Testing a bound from the variance for a well between two plateaus

(a) A particle on the line has H = −d²/dx² + V with V = 20 tanh⁴x − 9 tanh³x (ħ²/2m = 1). E₀ is its lowest energy. Put t = tanh x ∈ (−1, 1), so that t′ = 1 − t² and V = 20t⁴ − 9t³, which tends to 29 on the left and 11 on the right. The state ψ = (1 − 4t)φ with φ = e^(x/2) sech³x has mean energy η and variance σ². Let C = η − σ²/(75/16), which is Temple's formula with the gap above φ in the Rosen–Morse problem whose lowest state is φ. Prove or refute the claim E₀ ≥ C.
(b) A particle on the line has H = −d²/dx² + V with V = 36 tanh⁴x − 9 tanh³x (ħ²/2m = 1). Put t = tanh x ∈ (−1, 1), so that t′ = 1 − t² and V = 36t⁴ − 9t³, which tends to 45 on the left and 27 on the right. The state ψ = (1 − 5t)φ with φ = e^(x/2) sech⁴x has mean energy η and variance σ². Let C = η − σ²/(245/36), which is Temple's formula with the gap above φ in the Rosen–Morse problem whose lowest state is φ. The rest is as in (a).

Bounds are rounded outwards (lower ones down, upper ones up), energy variances are rounded up, and in the proof C is rounded towards E₀. Percentages come from the rounded numbers as printed.

(a) For ψ = (1 − 4t)φ with φ = e^(x/2) sech³x, (H − 7)ψ = (−80t⁵ + 56t⁴ + 71t³ − 28t² − 12t − 1/4)φ. Averaging over the normalized φ², (n + 6)⟨tⁿ⁺¹⟩ = n⟨tⁿ⁻¹⟩ + ⟨tⁿ⟩, so ⟨t⟩ = 1/6, ⟨t²⟩ = 1/6, ⟨t³⟩ = 1/16, ⟨t⁴⟩ = 1/16, ⟨t⁵⟩ = 1/32, ⟨t⁶⟩ = 1/32, ⟨t⁷⟩ = 7/384, ⟨t⁸⟩ = 7/384, ⟨t⁹⟩ = 3/256 and ⟨t¹⁰⟩ = 3/256. Then
  ‖ψ‖² = ⟨16t² − 8t + 1⟩ = 8/3 − 4/3 + 1 = 7/3
  (ψ, (H − 7)ψ) = ⟨320t⁶ − 304t⁵ − 228t⁴ + 183t³ + 20t² − 11t − 1/4⟩ = 10 − 19/2 − 57/4 + 183/16 + 10/3 − 11/6 − 1/4 = −17/16
  ‖(H − 7)ψ‖² = ⟨6400t¹⁰ − 8960t⁹ − 8224t⁸ + 12432t⁷ + 3825t⁶ − 5280t⁵ − 948t⁴ + 1273t³/2 + 158t² + 6t + 1/16⟩ = 75 − 105 − 1799/12 + 1813/8 + 3825/32 − 165 − 237/4 + 1273/32 + 79/3 + 1 + 1/16 = 55/6
so η = 7 + (−17/16)/(7/3) = 733/112 and σ² = (55/6)/(7/3) − (51/112)² < 3.73. Exactly, σ² = 46679/12544, so C = 733/112 − (46679/12544)/(75/16) > 5.75. Temple's inequality would need a proof that the rest of the spectrum lies above 733/112 + 75/16 = 629/56.

Take ψ = φ = e^(x/2) sech³x, so that ψ′/φ = 1/2 − 3t. Averaging over the normalized φ², (n + 6)⟨tⁿ⁺¹⟩ = n⟨tⁿ⁻¹⟩ + ⟨tⁿ⟩, so ⟨t⟩ = 1/6, ⟨t²⟩ = 1/6, ⟨t³⟩ = 1/16 and ⟨t⁴⟩ = 1/16. Then
  kinetic = ⟨9t² − 3t + 1/4⟩ = 3/2 − 1/2 + 1/4 = 5/4
  potential = ⟨20t⁴ − 9t³⟩ = 5/4 − 9/16 = 11/16
and E₀ ≤ 5/4 + 11/16 = 31/16 < 1.94. That is less than C, so the claim is false.

A valid lower bound. For real W(x), integrating ‖ψ′ + Wψ‖² by parts gives H = A†A + U, with A = d/dx + W and U = V + W′ − W². As A†A ≥ 0, E₀ ≥ inf U, and a number lies under U if the difference can be written with no negative term. With W = kt³ + bt + a, U = −k²t⁶ + (−2bk − 3k + 20)t⁴ − (2ak + 9)t³ + (−b² − b + 3k)t² − 2abt + b − a², and inf U is largest near a = −0.294, b = 1.80 and k = 1.48. For W = 3t³/2 + 5t/3 − 1/4,
  W′ = −9t⁴/2 + 17t²/6 + 5/3 and W² = 9t⁶/4 + 5t⁴ − 3t³/4 + 25t²/9 − 5t/6 + 1/16
  U = −9t⁶/4 + 21t⁴/2 − 33t³/4 + t²/18 + 5t/6 + 77/48
  U − 3/2 = (t + 1/6)²[(t − 2/3)²[(1 − t)(9t/4 + 9/2) + 57/16] + (1/4)(t + 1/12)² + 781/156096] + (12769/156096)(t − 79/339)² ≥ 0
so E₀ ≥ 3/2 = 1.5.

So 1.50 ≤ E₀ ≤ 1.94, a gap of 22% of the zero-point energy (1.98). Numerically (uncertified) E₀ ≈ 1.895. On the same scale the lower bound misses it by 20%, and the upper by 2.3%. C ≈ 5.751 lies above the numerical E₀ by 195% of that scale. The next level is near 6.33, against η ≈ 6.54.

(b) For ψ = (1 − 5t)φ with φ = e^(x/2) sech⁴x, (H − 9)ψ = (−180t⁵ + 81t⁴ + 141t³ − 45t² − 79t/4 − 1/4)φ. Averaging over the normalized φ², (n + 8)⟨tⁿ⁺¹⟩ = n⟨tⁿ⁻¹⟩ + ⟨tⁿ⟩, so ⟨t⟩ = 1/8, ⟨t²⟩ = 1/8, ⟨t³⟩ = 3/80, ⟨t⁴⟩ = 3/80, ⟨t⁵⟩ = 1/64, ⟨t⁶⟩ = 1/64, ⟨t⁷⟩ = 1/128, ⟨t⁸⟩ = 1/128, ⟨t⁹⟩ = 9/2048 and ⟨t¹⁰⟩ = 9/2048. Then
  ‖ψ‖² = ⟨25t² − 10t + 1⟩ = 25/8 − 5/4 + 1 = 23/8
  (ψ, (H − 9)ψ) = ⟨900t⁶ − 585t⁵ − 624t⁴ + 366t³ + 215t²/4 − 37t/2 − 1/4⟩ = 225/16 − 585/64 − 117/5 + 549/40 + 215/32 − 37/16 − 1/4 = −191/320
  ‖(H − 9)ψ‖² = ⟨32400t¹⁰ − 29160t⁹ − 44199t⁸ + 39042t⁷ + 19701t⁶ − 31599t⁵/2 − 3585t⁴ + 1707t³ + 6601t²/16 + 79t/8 + 1/16⟩ = 18225/128 − 32805/256 − 44199/128 + 19521/64 + 19701/64 − 31599/128 − 2151/16 + 5121/80 + 6601/128 + 79/64 + 1/16 = 22211/1280
so η = 9 + (−191/320)/(23/8) = 8089/920 and σ² = (22211/1280)/(23/8) − (191/920)² < 6. Exactly, σ² = 5072049/846400, so C = 8089/920 − (5072049/846400)/(245/36) > 7.911. Temple's inequality would need a proof that the rest of the spectrum lies above 8089/920 + 245/36 = 129151/8280.

Take ψ = φ = e^(x/2) sech⁴x, so that ψ′/φ = 1/2 − 4t. Averaging over the normalized φ², (n + 8)⟨tⁿ⁺¹⟩ = n⟨tⁿ⁻¹⟩ + ⟨tⁿ⟩, so ⟨t⟩ = 1/8, ⟨t²⟩ = 1/8, ⟨t³⟩ = 3/80 and ⟨t⁴⟩ = 3/80. Then
  kinetic = ⟨16t² − 4t + 1/4⟩ = 2 − 1/2 + 1/4 = 7/4
  potential = ⟨36t⁴ − 9t³⟩ = 27/20 − 27/80 = 81/80
and E₀ ≤ 7/4 + 81/80 = 221/80 < 2.763. That is less than C, so the claim is false.

A valid lower bound. With W = kt³ + bt + a, U = −k²t⁶ + (−2bk − 3k + 36)t⁴ − (2ak + 9)t³ + (−b² − b + 3k)t² − 2abt + b − a², and inf U is largest near a = −0.174, b = 2.60 and k = 2.54. For W = 5t³/2 + 5t/2 − 1/6,
  W′ = −15t⁴/2 + 5t² + 5/2 and W² = 25t⁶/4 + 25t⁴/2 − 5t³/6 + 25t²/4 − 5t/6 + 1/36
  U = −25t⁶/4 + 16t⁴ − 49t³/6 − 5t²/4 + 5t/6 + 89/36
  U − 23/10 = (t + 1/5)²[(t − 1/2)²[(1 − t)(25t/4 + 10) + 49/16] + (2381/4800 − 11t/30)] + (1/8)(t − 29/75)² + 23/7500 ≥ 0
so E₀ ≥ 23/10 = 2.3.

So 2.300 ≤ E₀ ≤ 2.763, a gap of 17% of the zero-point energy (2.72). Numerically (uncertified) E₀ ≈ 2.7007. On the same scale the lower bound misses it by 15%, and the upper by 2.3%. C ≈ 7.9119 lies above the numerical E₀ by 192% of that scale. The next level is near 9.12, against η ≈ 8.79.